A rational local energy for a quartic-plus-sextic potential in three dimensions

(a) A particle in three dimensions has H = −∇² + V with V = r⁶ + r⁴/2 (ħ²/2m = 1). E₀ is its lowest energy with angular momentum ℓ = 1. Bound E₀ by Barta's inequality, with a polynomial factor in the positive function, and by a trial state.
(b) As in (a), with V = 9r⁶ + r⁴/2.

Bounds are rounded outwards (lower ones down, upper ones up). Gaps and percentages come from the rounded numbers as printed.

(a) Writing ψ = rYf(r), with Y a spherical harmonic, makes f a radial function in 5 dimensions, with ∇²f = f″ + 4f′/r and weight r⁴.

If f > 0 and U = Hf/f, the energy of any gf is ∫f²(g′² + Ug²) with the same weight, so E₀ ≥ inf U.

Take f = φ = e^(−r²). Then
  f′/φ = −2r
  ∇²f/φ = 4r² − 10
  U = r⁶ + r⁴/2 − 4r² + 10
  U − 15/2 = r⁶ + r⁴/2 − 4r² + 5/2 = (r² − 1)²(r² + 5/2) ≥ 0
so E₀ ≥ 15/2 = 7.5.

Take f = (1 + 2r²/3)φ with φ = e^(−3r²/2). Then
  f′/φ = −2r³ − 5r/3
  ∇²f/φ = 6r⁴ − 9r² − 25/3
  U = (2r⁸/3 + 4r⁶/3 − 11r⁴/2 + 9r² + 25/3)/(1 + 2r²/3)
  (2r² + 3)(U − 33/4) = 2r⁸ + 4r⁶ − 33r⁴/2 + 21r²/2 + 1/4 = r²(r² − 9/8)²(2r² + 17/2) + (3/32)(r² − 11/8)² + 149/2048 ≥ 0
so E₀ ≥ 33/4 = 8.25.

Take f = (1 + r² + 7r⁴/8)φ with φ = e^(−17r²/8). Then
  f′/φ = −119r⁵/32 − 3r³/4 − 9r/4
  ∇²f/φ = 2023r⁶/128 − 969r⁴/32 + 69r²/16 − 45/4
  U = (7r¹⁰/8 + 23r⁸/16 − 1831r⁶/128 + 985r⁴/32 − 69r²/16 + 45/4)/(1 + r² + 7r⁴/8)
  (7r⁴ + 8r² + 8)(U − 35/4) = 7r¹⁰ + 23r⁸/2 − 1831r⁶/16 + 185r⁴ − 209r²/2 + 20 = (r² − 3/2)²[(r² − 1/2)²(7r² + 949/27) + 4(r² − 43/288)² + 263/20736] + 19r⁸/54 + 367r⁶/432 ≥ 0
so E₀ ≥ 35/4 = 8.75.

Upper bound. The mean energy of any trial state is at least E₀. The state f = e^(−ar²/2) has ⟨rⁿ⁺²⟩/⟨rⁿ⟩ = (n + 5)/(2a), and kinetic energy 5a/2. So ⟨H⟩ = 5a/2 + 315/(8a³) + 35/(8a²), which has a minimum near a = 2.75, and a = 3 gives E₀ ≤ 15/2 + 35/24 + 35/72 = 85/9 < 9.445.

A more flexible state does better. Take f = (1 + 3r²/2)φ with φ = e^(−15r²/8), so that f′/φ = −45r³/8 − 3r/4. Averaging over the normalized φ², ⟨rⁿ⁺²⟩/⟨rⁿ⟩ = 2(n + 5)/15, so ⟨r²⟩ = 2/3, ⟨r⁴⟩ = 28/45, ⟨r⁶⟩ = 56/75, ⟨r⁸⟩ = 1232/1125 and ⟨r¹⁰⟩ = 32032/16875. Then
  norm = ⟨9r⁴/4 + 3r² + 1⟩ = 7/5 + 2 + 1 = 22/5
  kinetic = ⟨2025r⁶/64 + 135r⁴/16 + 9r²/16⟩ = 189/8 + 21/4 + 3/8 = 117/4
  potential = ⟨9r¹⁰/4 + 33r⁸/8 + 5r⁶/2 + r⁴/2⟩ = 8008/1875 + 1694/375 + 28/15 + 14/45 = 61684/5625
and E₀ ≤ (117/4 + 61684/5625)/(22/5) < 9.141.

So 8.750 ≤ E₀ ≤ 9.141, a gap of 4.3% of the height above the bottom of the well. Numerically (uncertified) E₀ ≈ 9.0988. On the same scale the lower bounds 7.500, 8.250 and 8.750 miss it by 18%, 9.3% and 3.8%, and the upper bounds 9.445 and 9.141 by 3.8% and 0.46%.

(b) Take f = φ = e^(−2r²). Then
  f′/φ = −4r
  ∇²f/φ = 16r² − 20
  U = 9r⁶ + r⁴/2 − 16r² + 20
  U − 12 = 9r⁶ + r⁴/2 − 16r² + 8 = 9r²(r² − 2/3)² + (25/2)(r² − 4/5)² ≥ 0
so E₀ ≥ 12.

Take f = (1 + r²)φ with φ = e^(−5r²/2). Then
  f′/φ = −5r³ − 3r
  ∇²f/φ = 25r⁴ − 20r² − 15
  U = (9r⁸ + 19r⁶/2 − 49r⁴/2 + 20r² + 15)/(1 + r²)
  (r² + 1)(U − 105/8) = 9r⁸ + 19r⁶/2 − 49r⁴/2 + 55r²/8 + 15/8 = r²(r² − 3/4)²(9r² + 23) + (79/16)(r² − 97/158)² + 71/5056 ≥ 0
so E₀ ≥ 105/8 > 13.12.

Take f = (1 + 5r²/3 + 7r⁴/3)φ with φ = e^(−7r²/2). Then
  f′/φ = −49r⁵/3 − 7r³/3 − 11r/3
  ∇²f/φ = 343r⁶/3 − 392r⁴/3 + 28r²/3 − 55/3
  U = (21r¹⁰ + 97r⁸/6 − 209r⁶/2 + 787r⁴/6 − 28r²/3 + 55/3)/(1 + 5r²/3 + 7r⁴/3)
  (7r⁴ + 5r² + 3)(U − 57/4) = 63r¹⁰ + 97r⁸/2 − 627r⁶/2 + 1175r⁴/4 − 397r²/4 + 49/4 = (r² − 5/6)²[63r²(r² − 1/3)² + (391/2)(r² − 3/10)² + 533r²/60 + 9/200] + 97r⁴/200 + 1249r²/2160 ≥ 0
so E₀ ≥ 57/4 = 14.25.

Upper bound. The state f = e^(−ar²/2) has ⟨rⁿ⁺²⟩/⟨rⁿ⟩ = (n + 5)/(2a), and kinetic energy 5a/2. So ⟨H⟩ = 5a/2 + 2835/(8a³) + 35/(8a²), which has a minimum near a = 4.58, and a = 5 gives E₀ ≤ 25/2 + 567/200 + 7/40 = 1551/100 = 15.51.

A more flexible state does better. Take f = (1 + 2r²)φ with φ = e^(−3r²), so that f′/φ = −12r³ − 2r. Averaging over the normalized φ², ⟨rⁿ⁺²⟩/⟨rⁿ⟩ = (n + 5)/12, so ⟨r²⟩ = 5/12, ⟨r⁴⟩ = 35/144, ⟨r⁶⟩ = 35/192, ⟨r⁸⟩ = 385/2304 and ⟨r¹⁰⟩ = 5005/27648. Then
  norm = ⟨4r⁴ + 4r² + 1⟩ = 35/36 + 5/3 + 1 = 131/36
  kinetic = ⟨144r⁶ + 48r⁴ + 4r²⟩ = 105/4 + 35/3 + 5/3 = 475/12
  potential = ⟨36r¹⁰ + 38r⁸ + 11r⁶ + r⁴/2⟩ = 5005/768 + 7315/1152 + 385/192 + 35/288 = 11515/768
and E₀ ≤ (475/12 + 11515/768)/(131/36) = 125745/8384 < 15.00.

So 14.25 ≤ E₀ ≤ 15.00, a gap of 5.0% of the height above the bottom of the well. Numerically (uncertified) E₀ ≈ 14.883. On the same scale the lower bounds 12.00, 13.12 and 14.25 miss it by 19%, 12% and 4.3%, and the upper bounds 15.51 and 15.00 by 4.2% and 0.79%.